Consistent marginals for the spin-1 XYZ chain with single-ion anisotropy and a field along x

Each site n ∈ ℤ has a spin Sₙ of length 1 (ħ = 1), and

H = Σₙ [SˣₙSˣₙ₊₁ + 0.25 SʸₙSʸₙ₊₁ + 0.8 SᶻₙSᶻₙ₊₁ + (Sᶻₙ)² − 3 Sˣₙ].

Bound the ground-state energy per site, e, by requiring a cluster's density matrix to look translation invariant.

Gaps and percentages come from the printed, rounded numbers.

On S₁S₂S₃, sharing each term equally among its copies gives

K = (1/2) (Sˣ₁Sˣ₂ + Sˣ₂Sˣ₃) + (1/8) (Sʸ₁Sʸ₂ + Sʸ₂Sʸ₃) + (2/5) (Sᶻ₁Sᶻ₂ + Sᶻ₂Sᶻ₃) + (1/3) [(Sᶻ₁)² + (Sᶻ₂)² + (Sᶻ₃)²] − Sˣ₁ − Sˣ₂ − Sˣ₃,

whose translates add up to H. The lowest of the 27 levels of K is −1.7210. So e ≥ −1.7210 (bounds are verified and rounded outwards). Averaged over translations, the true state has the same reduced density matrix (marginal) on S₁S₂ and S₂S₃, and minimizing ⟨K⟩ under that condition raises the bound to −1.61358. To see what matters, each row below requires one more operator to have the same mean on all its copies in the cluster. Each was picked for its gain and simplicity, from up to 13 tried at that step.

operator | copies' means in the previous optimal density matrix | e ≥ | part of the full gain so far
Sˣₙ | 0.96, −0.16, 0.96 | −1.6144 | 99%

The multipliers of these conditions add terms that cancel between translates. Rounded, they give the certificate

K′ = 0.5 Sˣ₁Sˣ₂ + 0.5 Sˣ₂Sˣ₃ + 0.125 Sʸ₁Sʸ₂ + 0.125 Sʸ₂Sʸ₃ + 0.4 Sᶻ₁Sᶻ₂ + 0.4 Sᶻ₂Sᶻ₃ + 0.25 (Sᶻ₁)² + 0.5 (Sᶻ₂)² + 0.25 (Sᶻ₃)² − 0.75 Sˣ₁ − 1.5 Sˣ₂ − 0.75 Sˣ₃.

The lowest of the 27 levels of K′ is −1.61409. So e ≥ −1.61409. This beats the last row, because rounding has also made the shares of (Sᶻₙ)² unequal. The full −1.61358 uses all the conditions, in a separate certificate.

On S₁…S₄, equal shares give −1.65523, and equal marginals on S₁S₂S₃ and S₂S₃S₄ give −1.613438.

operator | copies' means in the previous optimal density matrix | e ≥ | part of the full gain so far
Sˣₙ | 0.96, 0.63, 0.63, 0.96 | −1.61409 | 98%

Rounded, the multipliers of these conditions give

K″ = 0.35 Sˣ₁Sˣ₂ + 0.3 Sˣ₂Sˣ₃ + 0.35 Sˣ₃Sˣ₄ + 0.1 Sʸ₁Sʸ₂ + 0.05 Sʸ₂Sʸ₃ + 0.1 Sʸ₃Sʸ₄ + 0.25 Sᶻ₁Sᶻ₂ + 0.3 Sᶻ₂Sᶻ₃ + 0.25 Sᶻ₃Sᶻ₄ + 0.25 (Sᶻ₁)² + 0.25 (Sᶻ₂)² + 0.25 (Sᶻ₃)² + 0.25 (Sᶻ₄)² − 0.6 Sˣ₁ − 0.9 Sˣ₂ − 0.9 Sˣ₃ − 0.6 Sˣ₄.

The lowest of the 81 levels of K″ is −1.61591. So e ≥ −1.61591. The last row's −1.61409 uses the multipliers before rounding, and the full −1.613438 uses all the conditions, in separate certificates.

Matrix-product states of bond dimension χ give e ≤ −1.61277 (χ = 2), −1.613402 (χ = 4) and −1.613403 (χ = 8 to 32). The best product state found has −1.609568, so the correlation energy is about 0.003835. The table's three lower bounds impose no condition, equal means for the terms of H, and equal marginals. The gap from the third to −1.613403 is given relative to the correlation energy.

cluster | states | no condition | terms of H | marginals | gap | time
S₁S₂ | 9 | −1.6150 | −1.6150 | −1.6150 | 42% | 0.4 s
S₁S₂S₃ | 27 | −1.7210 | −1.61372 | −1.61358 | 4.6% | 0.03 s
S₁…S₄ | 81 | −1.65523 | −1.613491 | −1.613438 | 0.91% | 0.1 s

Hence −1.613438 ≤ e ≤ −1.613403. The lower bound comes from the marginals on S₁…S₄, by a separate certificate that is not printed.

uncertified mean | optimum on 3 spins | on 4 | trial state
SˣₙSˣₙ₊₁ | 0.830 | 0.829 | 0.829
SʸₙSʸₙ₊₁ | 0.021 | 0.019 | 0.018
SᶻₙSᶻₙ₊₁ | −0.009 | −0.008 | −0.007
(Sᶻₙ)² | 0.299 | 0.299 | 0.299
Sˣₙ | 0.914 | 0.913 | 0.913

The optimum has entropy under 0.01 bits on S₁S₂S₃ but 0.01 on S₁S₂, a drop that no translation-invariant state can have. On S₁…S₄ the drop is 0.014 bits.

With coefficient g on O = Sˣₙ, equal marginals within S₁…S₄ and freshly optimized trial states with χ ≤ 16 give:

g | e ≥ | e ≤ | product state | gap | ⟨O⟩ at the optimum | in the trial state
−0.75 | −0.642 | −0.626 | −0.572 | 30% | 0.028 | 0.024
−1.5 | −0.701 | −0.681 | −0.625 | 36% | 0.175 | 0.208
−3 | −1.613438 | −1.613403 | −1.609568 | 0.91% | 0.913 | 0.913
−4.5 | −3.05374 | −3.05363 | −3.04914 | 2.4% | 0.982 | 0.982
−6 | −4.535615 | −4.535563 | −4.531070 | 1.2% | 0.992 | 0.992